A donor in a prolate valley and a parabolic well

The masses along x, y and z are 1, 1 and 20. In effective atomic units H = ½p_x² + ½p_y² + 0.025p_z² + 0.00625z² − 1/r. Enclose E, the lowest level with L_z = m = 0 and even parity under z → −z, in the 3D continuum.

Bounds are rounded outwards (lower ones down, upper ones up). Gaps and percentages come from the printed numbers.

Without the attraction the spectrum starts at E₀ = 0.0125, the zero-point energy of the well.

Lowering every inverse mass to 0.05 and dropping the harmonic term leaves a Coulomb level with n = 1, so E ≥ −1/(2·0.05·1²) ≥ −10.000. The kinetic energy contains 0.025(p_x² + p_y² + p_z²) and 0.475(p_x² + p_y²). Each can take part of the charge, as a Coulomb problem in 3 and 2 dimensions with n ≥ 1 and 1/2. Shares in the ratio 0.05 : 0.2375 give E ≥ −1/0.575 ≥ −1.740. From above, the trial function e^(−λr) with nℓ = 1s has ⟨H⟩ = (41/120)λ² − λ + 0.00625/λ², and λ = 1.5 gives E ≤ −0.728.

To prove E ≥ ε, show that H − ε has no negative eigenvalue. For a share t of the kinetic energy, write H − ε = [t(p² + λ²)/2 − 1/r] + W. The bracket is diagonal in the Sturmians, which are Coulomb functions with the common exponent λ and ⟨1/r⟩ = 1. Its entries are tλn − 1, with n = radial nodes + ℓ + 1, so only the first few are negative. W is a sum of squares ‖Xψ‖². Projecting each Xψ on a few Sturmians can only lower it, and leaves a finite matrix (Bazley–Fox).

Take t = 0.05, λ = 11 and ε = −3.026, so that W = 0.475(p_x² + p_y²) + 0.00625z² + 0.001. Drop the last term, which is positive. Let c₁ to c₈ be ψ's coefficients on (nℓ) = 1s, 2s, 3s, 3d, 4s, 4d, 5s, 5d. The bracket is nonnegative on all others, and on these it gives
  −0.45c₁² + 0.1c₂² + 0.65c₃² + 0.65c₄² + 1.2c₅² + 1.2c₆² + 1.75c₇² + 1.75c₈².
Projected on n ≤ 3, the term in p_x² + p_y² adds
  3.135(c₁ + (√2/3)c₂ − (√3/3)c₃ + (√6/3)c₄ − (1/3)c₅ + (1/3)c₆)²
  + 3.483(c₂ − (√2/2)c₅ + (√2/2)c₆)².
The term in z² adds
  4.696e-6(c₁ − 2.121c₂ + 1.732c₃ + 2.449c₄ − 0.5000c₅ − 1.000c₆)²
  + 1.174e-5(c₂ − 2.449c₃ − 1.386c₄ + 2.121c₅ + 2.546c₆ − 0.6325c₇ − 1.058c₈)².
The sum has the diagonal 2.69, 4.28, 1.70, 2.74, 3.29, 3.29, 1.75, 1.75. Eliminating c₈ down to c₁ gives the pivots 1.75, 1.75, 3.29, 1.96, 2.47, 0.890, 1.00, 0.071. With no negative pivots, E ≥ −3.026.

Now every square is projected on n ≤ N + 1 and ℓ ≤ max ℓ + 1. The upper bound is Rayleigh–Ritz's on n ≤ N, with its own λ, and both are checked in interval arithmetic.
N | max ℓ | functions | λ | t | lower | upper | gap/binding | seconds, given λ
1 | 0 | 1 | 11 | 0.047 | −3.1 | −0.72 | 2.2 | 0.03
2 | 1 | 2 | 10 | 0.049 | −2.9 | −0.72 | 2.1 | 0.03
3 | 2 | 4 | 8 | 0.048 | −1.56 | −0.91 | 0.61 | 0.04
5 | 4 | 9 | 8 | 0.039 | −1.25 | −0.995 | 0.24 | 0.04
7 | 6 | 16 | 6 | 0.049 | −1.106 | −1.027 | 0.074 | 0.04
10 | 9 | 30 | 6 | 0.049 | −1.069 | −1.0419 | 0.025 | 0.04
14 | 13 | 56 | 8 | 0.033 | −1.0546 | −1.0492 | 0.0051 | 0.04
20 | 17 | 108 | 8 | 0.032 | −1.05163 | −1.05066 | 9.1e-4 | 0.06
28 | 21 | 198 | 10 | 0.021 | −1.05106 | −1.050859 | 1.9e-4 | 0.08
40 | 27 | 378 | 15 | 0.0094 | −1.050929 | −1.050888 | 3.9e-5 | 0.2
55 | 35 | 684 | 15 | 0.0094 | −1.050903 | −1.050891 | 1.1e-5 | 0.7
The binding energy obeys 1.063391 ≤ E₀ − E ≤ 1.063403, and relative gaps use its lower end. The earlier lower bounds fall short of the best upper one by 842% (heaviest mass), 65% (split charge) and 186% (the worked projection).

At N = 28 and ε = −1.05106, W = 0.4895(p_x² + p_y²) + 0.0145|p_z − ½iz|² + 0.002625z² + 0.00831. Without the term in p_x² + p_y², the bound is −18; without |p_z − ½iz|², the bound is −1.20; without z², the bound is −1.05117.

Keeping only the lowest angular momenta, at N = 28 and the same λ, with t searched afresh:
max ℓ | its weight in ψ at N = 55 (uncertified) | lower | upper
0 | 0.7342 | −2.4 | −0.72
2 | 0.1996 | −1.41 | −0.93
4 | 0.0486 | −1.138 | −1.006
6 | 0.0126 | −1.074 | −1.034
8 | 0.0035 | −1.0575 | −1.0453

The best Ritz function's moments (uncertified), with the first trial's in brackets, are ⟨1/r⟩ ≈ 2.10 (1.50), ⟨x² + y²⟩ ≈ 0.794 (0.889), ⟨z²⟩ ≈ 0.0408 (0.444), ⟨p_x² + p_y²⟩ ≈ 1.74 (1.50) and ⟨p_z²⟩ ≈ 7.30 (0.750).

Other levels, bounded the same way:
sector | level | lower | upper | level − E ≥ | ≤
m = 1, even in z | 1 | −0.1815 | −0.1814 | 0.8693 | 0.8696
m = 2, even in z | 1 | −0.0648 | −0.0647 | 0.9860 | 0.9863

Varying the coefficient of z²:
coefficient of z² | E₀ | binding at least | at most
0.001 | 0.005 | 1.0561 | 1.0562
0.004 | 0.01 | 1.0609 | 1.0611
0.00625 | 0.0125 | 1.0633 | 1.0635
0.016 | 0.02 | 1.0704 | 1.0706